Free energy of the Ising model with couplings of both signs in a field on the simple cubic lattice with two types of bond

The infinite simple cubic lattice has sites A and B in each cell (x,y,z). With a bare letter meaning cell 0, the bonds of type 1 are the translates of A–B, A–B(1,0,0), A–B(0,1,0), A–B(1,0,−1) and A–B(0,1,−1); those of type 2 are the translates of A–B(1,1,−1). Each site has a spin + or −, and δᵢⱼ is 1 for equal spins and 0 otherwise, while uᵢ is 1 for + and 0 for −. The Boltzmann weight has a factor (4/3)^δᵢⱼ for each bond of type 1, (1/2)^δᵢⱼ for each bond of type 2 and 2^uᵢ for each site. Up to a shift of the energy's zero, that is H = −ΣJσᵢσⱼ − hΣσᵢ with βJ₁ = 0.144, βJ₂ = −0.347 and βh = 0.347. Z sums these weights on a box of N sites with free boundaries. Bound p = lim (ln Z)/N, which is −βf per site.

Bounds are rounded outwards (lower ones down, upper ones up), and the gaps between them come from the printed numbers.

Give the states +, − independent probabilities (3/4, 1/4) on every site. By Gibbs–Bogoliubov, p is at least any state's entropy plus its mean log weight, here 0.5623 + (25/16) ln(4/3) + (5/16) ln(1/2) + (3/4) ln 2, so p ≥ 1.3150.

Order the sites by z, then y, then x, then letter, and write the weight as a product of one factor W per site, which depends on that site and on a few earlier ones, its shield. Summing over the last site turns its W into a number R(shield), and so on backwards, so each site multiplies Z by between min R and max R. Moving a positive factor from some sites in one W to their translates in another leaves p unchanged, and can make R more even. Each site is numbered 0, and its shield 1, 2, … is the first k of its list.
A: B(1,1,−1), B(0,1,−1), B(1,0,−1), A(−1,0,0), A(0,−1,0), A(1,−1,0), B(1,−1,0), B(0,2,−1), B(−1,0,0), B(1,2,−1), B(2,1,−1), B(0,−1,0)
B: A, A(−1,0,0), A(0,−1,0), B(−1,0,0), B(0,−1,0), B(1,−1,0), A(1,−1,0), B(0,2,−1), B(2,−1,0), B(1,2,−1), B(−1,2,−1), B(2,1,−1)

With nothing moved, only the sites that interact with site 0 matter.
A: W = (4/3)^(δ₀₂ + δ₀₃) · (1/2)^(−u₀ + δ₀₁), so R(+++) = R(+−−) = 16/9 + 1 = 25/9, R(++−) = R(+−+) = 2×4/3 = 8/3, R(−++) = 32/9 + 1/2 = 73/18, R(−+−) = R(−−+) = 8/3 + 2/3 = 10/3, R(−−−) = 2 + 8/9 = 26/9.
B: W = (4/3)^(δ₀₁ + δ₀₂ + δ₀₃) · 2^u₀, so R(+++) = 128/27 + 1 = 155/27, R(++−) = R(+−+) = R(−++) = 32/9 + 4/3 = 44/9, R(+−−) = R(−+−) = R(−−+) = 8/3 + 16/9 = 40/9, R(−−−) = 2 + 64/27 = 118/27.
Hence 8/3 × 118/27 ≤ e^(2p) ≤ 73/18 × 155/27, and 1.227 ≤ p ≤ 1.574.

At k = 3, move factors from 1 of A to 0 of B; 2 of A to 0 of B; 3 of A to 0 of B; 1 of B to 0 of A; 2 of B to 0 of A and 3 of B to 0 of A.
A: W = (4/3)^(u₁ + δ₀₂ + δ₀₃) · (1/2)^(−u₀ + δ₀₁) · (8/9)^(u₂ + u₃) · (11/10)^(3u₀), so R(+++) = 2.493 + 1.053 = 3.546, R(++−) = R(+−+) = 2.1033 + 1.5802 ≈ 3.684, R(+−−) = 1.775 + 2.370 = 4.145, R(−++) = 3.739 + 0.395 = 4.134, R(−+−) = R(−−+) = 3.155 + 0.593 = 3.748, R(−−−) = 2.662 + 0.889 = 3.551.
B: W = (4/3)^(−u₀ + δ₀₁ + δ₀₂ + δ₀₃) · 2^u₀ · (9/8)^(2u₀) · (10/11)^(u₁ + u₂ + u₃), so R(+++) = 3.381 + 0.751 = 4.132, R(++−) = R(+−+) = R(−++) = 2.789 + 1.102 = 3.891, R(+−−) = R(−+−) = R(−−+) = 2.301 + 1.616 = 3.917, R(−−−) = 1.8984 + 2.3704 ≈ 4.269.
Hence, rounding outwards, 3.546 × 3.891 ≤ e^(2p) ≤ 4.146 × 4.269, and 1.312 ≤ p ≤ 1.437.

Next, arbitrary moved factors are optimized for each side separately, the lower one by a local search. The upper bound is then the Markov entropy decomposition, which replaces the entropy per site by that of a site given its shield. Gaps are relative to Δ = p − 1.2260, the gain over uniformly random states, which is 0.124 at the midpoint of the best bounds.
k | shield states | p ≥ | p ≤ | gap/Δ | time
3 | 16 | 1.318 | 1.400 | 66% | 0.1 s
4 | 32 | 1.327 | 1.374 | 38% | 0.2 s
5 | 64 | 1.340 | 1.367 | 22% | 0.2 s
6 | 128 | 1.343 | 1.356 | 10% | 0.3 s
8 | 512 | 1.3449 | 1.3540 | 7.3% | 0.8 s
10 | 2,048 | 1.3455 | 1.3529 | 6.0% | 3 s
12 | 8,192 | 1.3475 | 1.3516 | 3.3% | 33 s

Adding A(1,−1,0) for A and B(1,−1,0) for B at k = 6 divides the gap by 2.1. The Bethe approximation, 1.3500, is not excluded by the bounds. At k = 8, the upper bound is 1.574 with nothing moved, 1.4000 with one-site factors, 1.3552 with pairs and 1.3540 with triples, as with all factors.

The local distribution that attains the k = 12 upper bound has, uncertified, ⟨δᵢⱼ⟩ = 0.637 on type 1, ⟨δᵢⱼ⟩ = 0.474 on type 2 and ⟨uᵢ⟩ = 0.696, against 0.625, 0.625 and 0.750 in the product state. With the weight 2^(uᵢ) changed to w^(uᵢ), the bounds on p are these.
w | product state ≥ | k = 8 ≥ | k = 8 ≤
5/4 | 1.000 | 1.044 | 1.060
3/2 | 1.113 | 1.153 | 1.167
5/3 | 1.184 | 1.220 | 1.233
2 | 1.315 | 1.3449 | 1.3540
5/2 | 1.486 | 1.5090 | 1.5148
3 | 1.635 | 1.6520 | 1.6558
5 | 2.079 | 2.08603 | 2.08697